Exact dimer ground states of a spin-(½, ½, 1) chain with one dimer and a lone spin per cell

Each cell n ∈ ℤ has spins aₙ, bₙ and cₙ of lengths ½, ½ and 1 (ħ = 1), in that order. With Tₙ = aₙ + bₙ,

H = D + λV, D = Σₙ 0.5 Tₙ², V = Σₙ [cₙ·Tₙ₊₁ − bₙ₊₁·Tₙ].

Singlets on these dimers have energy 0. Bracket the range −λ₋ ≤ λ ≤ λ₊ in which no state is lower.

Bounds are rounded outwards (lower ones down, upper ones up), but values after ≈ are rounded to the nearest. Percentages come from the printed bounds.

If C is a spin, or a sum of spins, outside a dimer of total spin T, and has length at most ℓ, then −r T²/2 ≤ C·T ≤ ℓ T²/2, with r = 1 for ℓ = ½ and ℓ + 1 otherwise, the triplet being the worst case. H ≥ 0 as long as each dimer's term in D pays for its terms in λV.

For λ > 0, the terms of V, grouped by dimer, obey cₙ₋₁·Tₙ − bₙ₊₁·Tₙ ≥ −(2 + 1/2) Tₙ²/2, so λ₊ ≥ 2/5. H is also the sum of the translates of

0.09 T₁² + 0.41 T₂² + λ[c₁·T₂ − b₂·T₁],

which on a₁…b₂ first turns negative at |λ| = 0.4100 for total spin 0, 0.4083 for 1 and 0.5877 for 2 (and no sooner for any other), so λ₊ ≥ 0.408.

Any state with ⟨λV⟩ < 0 wins once |λ| > ⟨D⟩/|⟨V⟩|. Trial states that gained little or nothing are left out. As a product state that repeats every cell, couple c₁ with a₂ + b₂ (spin 1) to a singlet, so that, for example, ⟨c₁·a₂⟩ = −1. Per cell this has ⟨D⟩ = 1 and ⟨V⟩ = −2, so λ₊ ≤ 1/2. The best state of a finite run, with singlets and unpolarized lone spins elsewhere, gives λ₊ ≤ 0.4645 on c₁…b₃ (total spin 1) and 0.4568 on c₁…b₄ (1). Matrix-product states of bond dimension χ give λ₊ ≤ 0.9286/2.0624 ≤ 0.4503 (χ = 8) and 0.9145/2.0382 ≤ 0.4487 (χ = 16). Sharing each term among its copies in a cluster, equally or optimally, gives these lower bounds on λ₊:

best cluster tried of each length | equal shares | optimized | short of 0.4487 by | time
a₁…b₂ | 0.2499 | 0.408 | 9.1% | 0.02 s
c₁…b₃ | 0.407 | 0.438 | 2.4% | 0.04 s
b₁…b₃ | 0.407 | 0.438 | 2.4% | 0.04 s
b₁…c₃ | 0.407 | 0.438 | 2.4% | 0.08 s
c₁…b₄ | 0.424 | 0.4434 | 1.2% | 0.5 s
b₁…b₄ | 0.424 | 0.4434 | 1.2% | 2 s
a₁…b₄ | 0.342 | 0.4435 | 1.2% | 9 s

So 0.4435 ≤ λ₊ ≤ 0.4487. The lower bound comes from the row a₁…b₄, and the upper from the state with χ = 16, by separate certificates that are not printed.

For λ < 0, the terms of −V, grouped by dimer, obey bₙ₊₁·Tₙ − cₙ₋₁·Tₙ ≥ −(1 + 1) Tₙ²/2, so λ₋ ≥ 1/2.

As a product state that repeats every two cells, couple c₁ + b₂ (spin 3/2) with a₁ to total spin 1, pointing up, so that ⟨a₁·c₁⟩ = −5/6, ⟨a₁·b₂⟩ = −5/12, ⟨cᶻ₁⟩ = 5/6, ⟨bᶻ₂⟩ = 5/12 and ⟨aᶻ₁⟩ = −1/4; likewise c₂ + b₃ with a₂, pointing down. Per cell this has ⟨D⟩ = 41/48 and ⟨V⟩ = 187/144, so λ₋ ≤ 123/187 ≈ 0.6578. Finite runs give λ₋ ≤ 0.6117 on c₁…b₄ (total spin 2). Matrix-product states give λ₋ ≤ 0.9127/1.6078 ≤ 0.5677 (χ = 4), 0.8249/1.4810 ≤ 0.557 (χ = 8) and 0.8059/1.4503 ≤ 0.5557 (χ = 16). Clusters give these lower bounds on λ₋:

best cluster tried of each length | equal shares | optimized | short of 0.5557 by | time
a₁…b₂ | 0.4999 | 0.505 | 9.1% | 0.03 s
c₁…b₃ | 0.483 | 0.540 | 2.8% | 0.04 s
b₁…b₃ | 0.483 | 0.540 | 2.8% | 0.04 s
b₁…c₃ | 0.483 | 0.540 | 2.8% | 0.08 s
c₁…b₄ | 0.503 | 0.544 | 2.1% | 0.4 s
b₁…b₄ | 0.503 | 0.544 | 2.1% | 1 s
a₁…b₄ | 0.458 | 0.545 | 1.9% | 9 s

So 0.545 ≤ λ₋ ≤ 0.5557. The lower bound comes from the row a₁…b₄, and the upper from the state with χ = 16, by separate certificates that are not printed.